Cutting an acyclic C₁₄H₁₆ hydrocarbon into fragments: lower bounds in the Hubbard model

The molecule is C₁₄H₁₆, with the SMILES C=CC(C=C)=CC=CC=C(C=C)C=C. Its 14 carbons, numbered in that order, have one π orbital each, and the 13 bonds are 1–2–3–4–5, 6–7–…–12, 13–14, 3–6 and 10–13. The Hamiltonian is H = −Σ tᵢⱼhᵢⱼ + U Σ nᵢ↑nᵢ↓, where hᵢⱼ = Σσ (c†ᵢσ cⱼσ + h.c.) hops along a bond. The hopping tᵢⱼ is 0.9 on 2–3, 3–4, 6–7, 8–9, 10–11 and 10–13, and 1.1 on the other bonds, with U = 4.

We bound E₀, the lowest energy of this finite lattice model with 14 π electrons, using interacting pieces of at most five atoms.

Bounds are rounded outwards (lower ones down, upper ones up). Gaps and percentages come from the printed numbers.

From above, the best determinant found, which breaks spin symmetry with |n↑ − n↓| up to 0.84, gives −6.267 and a matrix-product state of bond dimension 200 gives E₀ ≤ −8.163, with a hopping energy of −13.7. For a lower bound, put xᵢ = nᵢ − 1 and qᵢ = xᵢ²/2. Since Σxᵢ = 0, the on-site terms equal 4Σqᵢ. If H is cut into pieces, E₀ is at least the sum of their lowest eigenvalues, each taken over all electron numbers N and spins S (Anderson's bound).

Start with the stars (an atom and its neighbours). A piece that lies inside a larger one is dropped. Each term is shared equally among those of the 10 pieces that contain it. Like pieces share a row.

piece | how many | N, S | energy ≥
−1.1h₁₂ − 0.45h₂₃ + 4q₁ + 2q₂ + q₃ | 4 | 3, 1/2 | −1.2805
−0.45(h₂₃ + h₃₄) − 0.55h₃₆ + 2(q₂ + q₄) + q₃ + (4/3)q₆ | 2 | 4, 1 | −0.9736
−0.55h₃₆ − 0.45h₆₇ + q₃ + (4/3)(q₆ + q₇) | 2 | 3, 1/2 | −0.8431
−0.45h₆₇ − 0.55h₇₈ + (4/3)(q₆ + q₇ + q₈) | 2 | 3, 1/2 | −0.8047

So E₀ ≥ −4×1.2805 − 2×0.9736 − 2×0.8431 − 2×0.8047 = −10.3648. The pieces' ground states disagree: ⟨h₂₃⟩ is 0.58 in {1, 2, 3} but 0.79 in {2, 3, 4, 6} (the symmetry-averaged trial state has 0.55), and ⟨q₃⟩ is 0.031 in {1, 2, 3} but 0.160 in {2, 3, 4, 6} (the trial state has 0.115). Moving a little of a term to the piece where it contributes the higher energy raises the sum.

The next table tunes the shares, then adds a free-electron piece that spans the whole graph (its minimum is −Σ|one-electron levels|), and then lets overlapping pieces trade terms Sᵢ·Sⱼ, xᵢxⱼ and longer hops that cancel in the sum.

pieces | how many | atoms in each | equal | tuned | free piece | trades | gap/hopping energy | seconds
bonds | 13 | 2 | −15.825 | −15.706 | −12.909 | −12.909 | 35% | 0.7
stars | 10 | 3–4 | −10.365 | −9.043 | −9.043 | −9.022 | 6.3% | 1.3
connected triples | 14 | 3 | −11.156 | −9.386 | −9.386 | −9.353 | 8.7% | 1.5
connected sets of four | 17 | 4 | −10.953 | −8.904 | −8.904 | −8.743 | 4.2% | 3.3
bonds with all their neighbours | 9 | 4–5 | −10.449 | −8.777 | −8.777 | −8.611 | 3.3% | 3.2

For the bonds with all their neighbours, the three steps remove 73%, 0% and 7% of the equal shares' gap.

Here is a whole certificate on the bonds with all their neighbours, with the shares from the column “trades” rounded. Copies are images under the symmetries of H. A piece's slack is its mean in the symmetry-averaged trial state less its bound.

piece | copies | N, S | energy ≥ | slack
−1.09h₁₂ + 0.01h₁₄ − 0.01h₁₆ − 0.62h₂₃ − 0.12h₃₄ − 0.2h₃₆ + 4q₁ + 3.89q₂ + 1.31q₃ + 0.08q₄ + 0.25q₆ − 0.02x₂x₃ + 0.01x₂x₄ + 0.08x₂x₆ − 0.07x₃x₄ − 0.08x₃x₆ − 0.19x₄x₆ + 0.07(S₂·S₃ + S₄·S₆) − 0.02(S₂·S₄ + S₃·S₄) + 0.05S₂·S₆ − 0.1S₃·S₆ | 4 | 5, 1/2 | −1.275 | 0.032
−0.14(h₂₃ + h₃₄) − 0.03(h₂₇ + h₄₇) − 0.38h₃₆ − 0.28h₆₇ + 0.03(q₂ + q₄) + 1.39q₃ + 1.81q₆ − 0.02q₇ + 0.09(x₂x₃ + x₃x₄) − 0.02x₂x₄ + 0.11(x₂x₆ + x₄x₆) + 0.43x₃x₆ + 0.03x₃x₇ − 0.17x₆x₇ − 0.05(S₂·S₃ + S₃·S₄) + 0.04S₂·S₄ − 0.12(S₂·S₆ + S₄·S₆) + 0.3S₃·S₆ − 0.04S₃·S₇ + 0.01S₆·S₇ | 2 | 4, 0 or 6, 0 | −0.717 | 0.044
−0.28(h₃₆ + h₆₇) − 0.07h₃₈ − 0.26h₇₈ − 0.01q₃ + 1.7q₆ + 1.54q₇ − 0.02q₈ − 0.27x₃x₆ − 0.03x₃x₇ + 0.37x₆x₇ + 0.02x₆x₈ − 0.29x₇x₈ − 0.1S₃·S₆ + 0.04S₃·S₇ + 0.08S₆·S₇ + 0.01S₆·S₈ − 0.04S₇·S₈ | 2 | 4, 0 | −0.470 | 0.058
−0.31(h₆₇ + h₈₉) − 0.06h₆₉ − 0.51h₇₈ − 0.01(q₆ + q₉) + 2.5(q₇ + q₈) − 0.2(x₆x₇ + x₈x₉) − 0.02(x₆x₈ + x₇x₉) + 0.58x₇x₈ − 0.09(S₆·S₇ + S₈·S₉) − 0.01(S₆·S₈ + S₇·S₉) + 0.08S₇·S₈ | 1 | 2, 0 or 6, 0 | −0.649 | 0.022
−0.01(h₁₂ + h₁₄ + h₂₅ + h₄₅ + h₁₁,₁₂ + h₁₁,₁₄ + h₁₂,₁₃ + h₁₃,₁₄) + 0.01(h₁₆ + h₅₆ + h₉,₁₂ + h₉,₁₄) − 0.02(h₂₃ + h₃₄ + h₁₀,₁₁ + h₁₀,₁₃) + 0.03(h₂₇ + h₄₇ + h₈,₁₁ + h₈,₁₃) − 0.04(h₃₆ + h₉,₁₀) + 0.07(h₃₈ + h₇,₁₀) − 0.03(h₆₇ + h₈₉) + 0.06h₆₉ − 0.07h₇₈ | 1 | free | −0.572 | 0.176

So E₀ ≥ −4×1.275 − 2×0.717 − 2×0.470 − 0.649 − 0.572 = −8.695. The slacks of all copies add up to 0.530, which is this certificate's gap up to rounding, and 33% of that lies in the free piece. The best entry in the table of all the cuts gives −8.611 ≤ E₀ ≤ −8.163.